Consistent marginals for a spin-½ chain with XX, ZZ and Z terms

Each site n ∈ ℤ has a spin ½, with Pauli matrices Xₙ, Yₙ, Zₙ, and

H = Σₙ [XₙXₙ₊₁ − 0.25 ZₙZₙ₊₁ − 1.5 Zₙ].

Bound the ground-state energy per site, e, by requiring a cluster's density matrix to look translation invariant.

Gaps and percentages come from the printed, rounded numbers.

On sites 1, 2, 3, sharing each term equally among its copies gives

K = (1/2) (X₁X₂ + X₂X₃) − (1/8) (Z₁Z₂ + Z₂Z₃) − (1/2) (Z₁ + Z₂ + Z₃),

whose translates add up to H. The sectors of K begin at −1.96883 for even parity of the number of steps down from all spins up and −1.219 for odd. The lowest is a root of 32λ³ + 16λ² − 90λ + 5. So e ≥ −1.9689 (bounds are verified and rounded outwards). Averaged over translations, the true state has the same reduced density matrix (marginal) on sites 1, 2 and on 2, 3, and minimizing ⟨K⟩ under that condition raises the bound to −1.9305. To see what matters, each row below requires one more operator to have the same mean on all its copies in the cluster. Each was picked for its gain and simplicity, from up to 13 tried at that step.

operator | copies' means in the previous optimal density matrix | e ≥ | part of the full gain so far
Zₙ | 0.901, 0.826, 0.901 | −1.9305 | 100%

The multipliers of these conditions add terms that cancel between translates. Rounded, they give the certificate

K′ = 0.5 X₁X₂ + 0.5 X₂X₃ − 0.125 Z₁Z₂ − 0.125 Z₂Z₃ − 0.1 Z₁ − 1.3 Z₂ − 0.1 Z₃.

On ↑↑↑, ↑↓↓, ↓↑↓, ↓↓↑ the matrix is [[−1.75, 0.5, 0, 0.5], [0.5, 1.3, 0.5, 0], [0, 0.5, −0.85, 0.5], [0.5, 0, 0.5, 1.3]]. The sectors of K′ begin at −1.93064 for even parity and −1.640 for odd. The lowest is a root of 800λ³ + 1040λ² − 2314λ − 2587. So e ≥ −1.9307. The last row's −1.9305 uses the multipliers before rounding, in a separate certificate.

On sites 1…4, equal shares give −1.9439, and equal marginals on 1, 2, 3 and on 2, 3, 4 give −1.9067.

operator | copies' means in the previous optimal density matrix | e ≥ | part of the full gain so far
Zₙ | 0.918, 0.859, 0.859, 0.918 | −1.9217 | 60%
XₙXₙ₊₁ | −0.41, −0.25, −0.41 | −1.9067 | 100%

Rounded, the multipliers of these conditions give

K″ = 0.25 X₁X₂ + 0.5 X₂X₃ + 0.25 X₃X₄ − 0.1 Z₁Z₂ − 0.05 Z₂Z₃ − 0.1 Z₃Z₄ + 0.05 Z₁ − 0.8 Z₂ − 0.8 Z₃ + 0.05 Z₄.

The sectors of K″ begin at −1.90812 for even parity and −1.845 for odd. So e ≥ −1.9082. The last row's −1.9067 uses the multipliers before rounding, in a separate certificate.

Matrix-product states of bond dimension χ give e ≤ −1.89481 (χ = 2) and −1.89493 (χ = 4 to 32). The best product state found has −1.75000, so the correlation energy is about 0.14493. The table's three lower bounds impose no condition, equal means for the terms of H, and equal marginals. The gap from the third to −1.89493 is given relative to the correlation energy.

cluster | states | no condition | terms of H | marginals | gap | time
1, 2 | 4 | −2.053 | −2.053 | −2.053 | 109% | 0.2 s
1, 2, 3 | 8 | −1.9689 | −1.9305 | −1.9305 | 25% | 0.01 s
1…4 | 16 | −1.9439 | −1.9067 | −1.9067 | 8.1% | 0.02 s
1…5 | 32 | −1.932 | −1.8994 | −1.8993 | 3.0% | 0.02 s
1…6 | 64 | −1.925 | −1.8968 | −1.8967 | 1.2% | 0.04 s
1…7 | 128 | −1.920 | −1.89572 | −1.89566 | 0.50% | 0.6 s

Hence −1.89566 ≤ e ≤ −1.89493. The lower bound comes from the marginals on sites 1…7, by a separate certificate that is not printed. On sites 1…7, operators outside H close 8% of the gap left at −1.89572.

uncertified mean | optimum on 3 spins | on 7 | trial state
XₙXₙ₊₁ | −0.388 | −0.299 | −0.294
ZₙZₙ₊₁ | 0.881 | 0.909 | 0.912
Zₙ | 0.881 | 0.913 | 0.915

The optimum has entropy under 0.01 bits on sites 1, 2, 3 but 0.32 on 1, 2, a drop that no translation-invariant state can have. On 1…7 the drop is 0.26 bits.

With coefficient g on O = Zₙ, equal marginals within sites 1…6 and freshly optimized trial states with χ ≤ 16 give:

g | e ≥ | e ≤ | product state | gap | ⟨O⟩ at the optimum | in the trial state
−0.375 | −1.0795 | −1.0705 | −1.0469 | 38% | 0.341 | 0.300
−0.75 | −1.275 | −1.260 | −1.188 | 21% | 0.680 | 0.716
−1.5 | −1.8967 | −1.89493 | −1.75000 | 1.2% | 0.911 | 0.915
−2.25 | −2.60111 | −2.60077 | −2.50000 | 0.34% | 0.959 | 0.959
−3 | −3.327390 | −3.327293 | −3.250000 | 0.13% | 0.976 | 0.976